Onsager's bound for 80 fermions with eight internal states around a charge 80

In atomic units and in the continuum, 80 fermions of unit mass, each with eight internal states, around a fixed charge 80 have H = Σ (pᵢ²/2 − 80/rᵢ) + Σ 1/rᵢⱼ, with 3160 pairs. Bound the lowest energy E.

Final and intermediate bounds are rounded outwards (lower ones down, upper ones up), with their coefficients rounded in the safe direction. Gaps and percentages come from the printed numbers.

1. Bare shells. The repulsion is positive and can be dropped. The levels −3200/n², with 8n² places each, fill as 8, 32, 40, so E ≥ −3200·(8 + 32/4 + 40/9) = −588800/9 ≥ −65430.

2. Screened shells. Let v = δ/(e^(δr) − 1). Lowering the centrifugal 1/r² to v² + δv makes −80v solvable (Eckart), with levels −(80/n − nδ/2)²/2 for all ℓ < n. Once n²δ ≥ 160 a level counts as 0, which is higher. Their filled sum is at least
S = −4(80 − δ/2)² − 16(40 − δ)² − 20(80/3 − 3δ/2)² = −588800/9 + 3200δ − 62δ².
A cloud with potential Q(1/r − v) turns p²/2 − 80/r into Q/80 of the screened operator plus 1 − Q/80 of the bare one, and each is filled separately.

3. One kernel for everything. The kernel w = 1/r − v has a positive Fourier transform (Mathieu's inequality), and w(0) = δ/2. So the w-energy of 80 unit charges and a central −Q, self-energies included, isn't negative: Σ 1/rᵢⱼ ≥ QΣ w(rᵢ) − (80 + Q²)δ/4. Here and below, the rows show the best Q from a scan of integers, and a few others.
Q = 40: E ≥ (1/2)S − (1/2)·65430 − (80/4 + 1600/4)δ ≥ −65430 + 1180δ − 31δ², at least −54210 for δ = 19.
Q = 54: E ≥ (27/40)S − (13/40)·65430 − (80/4 + 2916/4)δ ≥ −65430 + 1411δ − 41.85δ², at least −53540 for δ = 17.
Q = 80: E ≥ S − (80/4 + 6400/4)δ ≥ −65430 + 1580δ − 62δ², at least −55370 for δ = 13.

4. Onsager's inequality. The kernel (1 − e^(−μr))/r < 1/r is positive definite, and completing its square about a potential u(r)/r with u(0) = 0 gives Σ 1/rᵢⱼ ≥ Σ u(rᵢ)/rᵢ − ½∫(u′² + u″²/μ²)dr − 40μ. For u = Q(1 − rv) the integral term is Q²(δ + δ³/(5μ²))(15 − π²)/36, and (15 − π²)/36 < 1/7. The best μ/δ is near (Q²/700)^(1/3).
Q = 40, μ = 1.3δ: E ≥ (1/2)S − (1/2)·65430 − (1600/7 + 1600/(35·1.3²) + 80·1.3/2)δ ≥ −65430 + 1292δ − 31δ², at least −51970 for δ = 21.
Q = 60, μ = 1.7δ: E ≥ (3/4)S − (1/4)·65430 − (3600/7 + 3600/(35·1.7²) + 80·1.7/2)δ ≥ −65430 + 1782δ − 46.5δ², at least −48360 for δ = 19.
Q = 80, μ = 2.1δ: E ≥ S − (6400/7 + 6400/(35·2.1²) + 80·2.1/2)δ ≥ −65430 + 2160δ − 62δ², at least −46630 for δ = 17.

5. A trial state. For this bound, take the filling 1s⁸ 2p²⁴ 2s⁸ 3d⁴⁰, which needn't be the atom's own. Average over determinants and drop exchange. By Newton's theorem each pair repels by at most ⟨1/r⟩ of its later member, so each subshell sees a point charge Z* and can be hydrogenic. Within a nodeless one there is a further factor 1 − C(4n, 2n)/16ⁿ, at most 5/8 for 1s, 0.73 for 2p and 0.78 for 3d. Some combination of hydrogenic 1s and 2s is orthogonal to the 1s already chosen, and serves as 2s with energy at most −Z*²/8.
1s⁸: Z* = 80 − 3.5·5/8 = 77.8125, energy −8·77.8125²/2 ≤ −24219
2p²⁴: Z* = 80 − 8 − 11.5·0.73 = 63.605, energy −24·63.605²/8 ≤ −12136
2s⁸: Z* = 80 − 32 − 3.5 = 44.5, energy −8·44.5²/8 ≤ −1980
3d⁴⁰: Z* = 80 − 40 − 19.5·0.78 = 24.79, energy −40·24.79²/18 ≤ −1365
The sum gives E ≤ −39700.

Result: −46630 ≤ E ≤ −39700. Relative to the trial state's total binding, 39700, the gaps are 64.8% (no repulsion), 34.9% (Onsager, one kernel) and 17.5% (Onsager). Screening with Q = 80 closes 73.1% of the first gap.

Uncertified slack: at Q = 80 and δ = 17 the true one-particle levels are 1s⁸ −2556, 2s⁸ −265, 2p²⁴ −242, 3s⁸ −0.68, with 32 left near zero. They sum to about −28381, against S ≈ −28940, so step 2 loses 559. A numerical mean field with exchange gives −41650, which is 1950 below the trial bound. That leaves 4421 of the gap 6930 to Onsager's step and that estimate's own error.

Second case. 80 fermions of unit mass, each with eight internal states, around a fixed charge 96 have H = Σ (pᵢ²/2 − 96/rᵢ) + Σ 1/rᵢⱼ, with 3160 pairs.

1. Bare shells. The levels −4608/n², with 8n² places each, fill as 8, 32, 40, so E ≥ −4608·(8 + 32/4 + 40/9) ≥ −94210.

2. Screened shells. Their filled sum is at least
S = −4(96 − δ/2)² − 16(48 − δ)² − 20(32 − 3δ/2)² = −94208 + 3840δ − 62δ².

3. One kernel for everything.
Q = 40: E ≥ (5/12)S − (7/12)·94210 − (80/4 + 1600/4)δ ≥ −94210 + 1180δ − 25.84δ², at least −80740 for δ = 23.
Q = 54: E ≥ (9/16)S − (7/16)·94210 − (80/4 + 2916/4)δ ≥ −94210 + 1411δ − 34.88δ², at least −79950 for δ = 20.
Q = 80: E ≥ (5/6)S − (1/6)·94210 − (80/4 + 6400/4)δ ≥ −94210 + 1580δ − 51.67δ², at least −82140 for δ = 15.

4. Onsager's inequality. The kernel (1 − e^(−μr))/r < 1/r is positive definite, and completing its square about a potential u(r)/r with u(0) = 0 gives Σ 1/rᵢⱼ ≥ Σ u(rᵢ)/rᵢ − ½∫(u′² + u″²/μ²)dr − 40μ. The best μ/δ is near (Q²/700)^(1/3).
Q = 40, μ = 1.3δ: E ≥ (5/12)S − (7/12)·94210 − (1600/7 + 1600/(35·1.3²) + 80·1.3/2)δ ≥ −94210 + 1292δ − 25.84δ², at least −78060 for δ = 25.
Q = 60, μ = 1.7δ: E ≥ (5/8)S − (3/8)·94210 − (3600/7 + 3600/(35·1.7²) + 80·1.7/2)δ ≥ −94210 + 1782δ − 38.75δ², at least −73730 for δ = 23.
Q = 80, μ = 2.1δ: E ≥ (5/6)S − (1/6)·94210 − (6400/7 + 6400/(35·2.1²) + 80·2.1/2)δ ≥ −94210 + 2160δ − 51.67δ², at least −71640 for δ = 21.
Q = 92, μ = 2.3δ: E ≥ (23/24)S − (1/24)·94210 − (8464/7 + 8464/(35·2.3²) + 80·2.3/2)δ ≥ −94210 + 2333δ − 59.42δ², at least −71320 for δ = 20.

5. A trial state.
1s⁸: Z* = 96 − 3.5·5/8 = 93.8125, energy −8·93.8125²/2 ≤ −35203
2p²⁴: Z* = 96 − 8 − 11.5·0.73 = 79.605, energy −24·79.605²/8 ≤ −19010
2s⁸: Z* = 96 − 32 − 3.5 = 60.5, energy −8·60.5²/8 ≤ −3660
3d⁴⁰: Z* = 96 − 40 − 19.5·0.78 = 40.79, energy −40·40.79²/18 ≤ −3697
The sum gives E ≤ −61570.

Result: −71320 ≤ E ≤ −61570. Relative to the trial state's total binding, 61570, the gaps are 53.0% (no repulsion), 29.9% (Onsager, one kernel) and 15.8% (Onsager). Screening with Q = 92 closes 70.1% of the first gap.

Uncertified slack: at Q = 92 and δ = 20 the true one-particle levels are 1s⁸ −3736, 2s⁸ −423, 2p²⁴ −394, 3s⁸ −17, 3p²⁴ −4.7, 4s⁸ −2.4. They sum to about −42996, against (23/24)S − (1/24)·94210 ≈ −44375, so step 2 loses 1379. A numerical mean field with exchange gives −64362, which is 2792 below the trial bound. That leaves 5579 of the gap 9750 to Onsager's step and that estimate's own error.